Is there a gap in a qutrit chain with the moves 01 ↔ 10 and 02 ↔ 11?

Each site of an infinite chain has the states |0⟩, |1⟩, |2⟩, and H = Σhᵢ, where hᵢ acts on 2 consecutive sites as P₁ + P₂ + P₃, with orthogonal projectors on
P₁: |01⟩ − 2|10⟩
P₂: |02⟩ − |11⟩
P₃: the span of |12⟩, |20⟩
Bound Δ, the infimum of the positive spectrum over all finite defects and domain walls between zero-energy states.

All bounds are rounded outwards (lower ones down, upper ones up). The percentage width comes from the printed bounds, as does the percentage after “at least”, which is rounded down.

The moves conserve the count N(1) + 2N(2). Up to period 3, the repeating patterns on which no term acts are 0 and 2.

Upper bounds. H maps a finite defect in such patterns only to other shapes and positions of it, and any positive level among these is at least Δ (z is the Bloch phase per step, tried at ±1). A search of hundreds of defects for low levels gave these examples:
- …222 022 000… and …222 112 000… form a closed class, which stays in place. On it 2H = [[5,−1], [−1,5]]. Here the lowest level is 2.
- …222 000… cannot move. On it H = 1.
- …000 1 000… only hops, in steps of 1. On it 5H = 5 − 2z − 2z⁻¹. At z = 1 this is 1/5.

On 3 sites, h₁+h₂ splits the strings on which it acts into connected classes:
001 010 100: [[1,−2,0], [−2,5,−2], [0,−2,4]]/5, eigenvalues 0, 3/5, 7/5
002 011 020 101 110: [[5,−5,0,0,0], [−5,7,0,−4,0], [0,0,15,0,−5], [0,−4,0,10,−4], [0,0,−5,−4,13]]/10, characteristic polynomial (x − 1)(100x⁴ − 400x³ + 484x² − 168x + 1), eigenvalues 0.00606, 0.585, 1, 1.41, …
012 021 102 111: [[12,0,−4,0], [0,5,0,−5], [−4,0,13,−5], [0,−5,−5,10]]/10, characteristic polynomial 20x⁴ − 80x³ + 103x² − 46x + 4, eigenvalues 0.113, 0.748, 1.25, 1.89
022 112 (and 1 more with this spectrum): [[1,−1], [−1,3]]/2, characteristic polynomial 2x² − 4x + 1, eigenvalues (2 − √2)/2, (2 + √2)/2
120: 2
121 (and 4 more with this spectrum): 1
201 210: [[6,−2], [−2,4]]/5, characteristic polynomial 5x² − 10x + 4, eigenvalues (5 − √5)/5, (5 + √5)/5

A short certificate, checked exactly, is M = 0.52{h₁,h₂} + 0.41{h₂,h₃} + 0.07{h₃,h₄} + 0.7{h₁,h₃} + 0.3{h₂,h₄} + {h₁,h₄} + ΣᵢΣ_P aᵢ(P) Pᵢ ≥ 0, where h = ΣP:
projector | a₁, a₂, a₃, a₄ | 1 − Σa
P₁ | 0.2, 0.37, 0.2, 0.04 | 0.19
P₂ | 0.33, 0.29, 0.15, 0.04 | 0.19
P₃ | 0.02, 0.42, 0.3, 0.07 | 0.19
The anticommutators have total weight 1 at each distance up to 3, as in H², and farther terms commute and have products ≥ 0. So the translates of M add up to at most H² − 0.19H, and Δ ≥ 0.19.

Lower bounds. Let εₘ be the least nonzero level of m consecutive terms with open ends. Terms more than 1 apart commute, so their products are ≥ 0, and ‖h‖ ≤ 1. Squaring the block and adding its translates, as Knabe did, then gives Δ ≥ (mεₘ − 1)/(m − 1), which no length below makes positive. More flexibly, a semidefinite program makes Σᵢⱼhᵢhⱼ/(m − |i − j|) − γΣhᵢ/m + Y⊗1 − 1⊗Y ≥ 0 on the block, where Y acts on the excited states of m − 1 terms, within each class of strings that they connect. Over all translates Y cancels and only distant products are missing, so H² ≥ γH and Δ ≥ γ.
m | largest matrix | εₘ ≥ | in the class of | unknowns in Y | γ | seconds
2 | 5 | 0.00605 | 002 | 4 | fails (≈ −0.79) | 0.03
3 | 12 | 0.00629 | 0002 | 43 | 0.199999 | 0.1
4 | 30 | 0.00629 | 00002 | – | not run | 0.05
5 | 76 | 0.00628 | 000002 | – | not run | 0.1
6 | 196 | 0.00628 | 0000002 | – | not run | 0.4

What mattered at m = 3. Each version of that inequality is limited by a worst block state (uncertified), whose products at distance 0, 1, … add up to about the best γ, in units of its energy. With Y = 0 it has 2, 51, 47% of its energy on successive terms, whereas Y forces equal shares.
version | % of its energy in the leading parts of h | products by distance | γ
Y = 0 | P₂: 46, P₁: 31, P₃: 23 | 1.000, −1.496, 0.024 | none
no products beyond distance 1 | P₁: 36, P₃: 32, P₂: 32 | 1.000, −0.844 | 0.156
full | P₁: 100 | 1.000, −0.800, ≈0 | 0.199999

So 0.199999 ≤ Δ ≤ 1/5, a width of under 0.001% of the upper bound. The level ε₆ ≤ 0.00629, with ≈0, ≈0, <1, 3, 51, 46% of its energy on successive terms, lies at least 96% below Δ: the ends put it inside the bulk gap.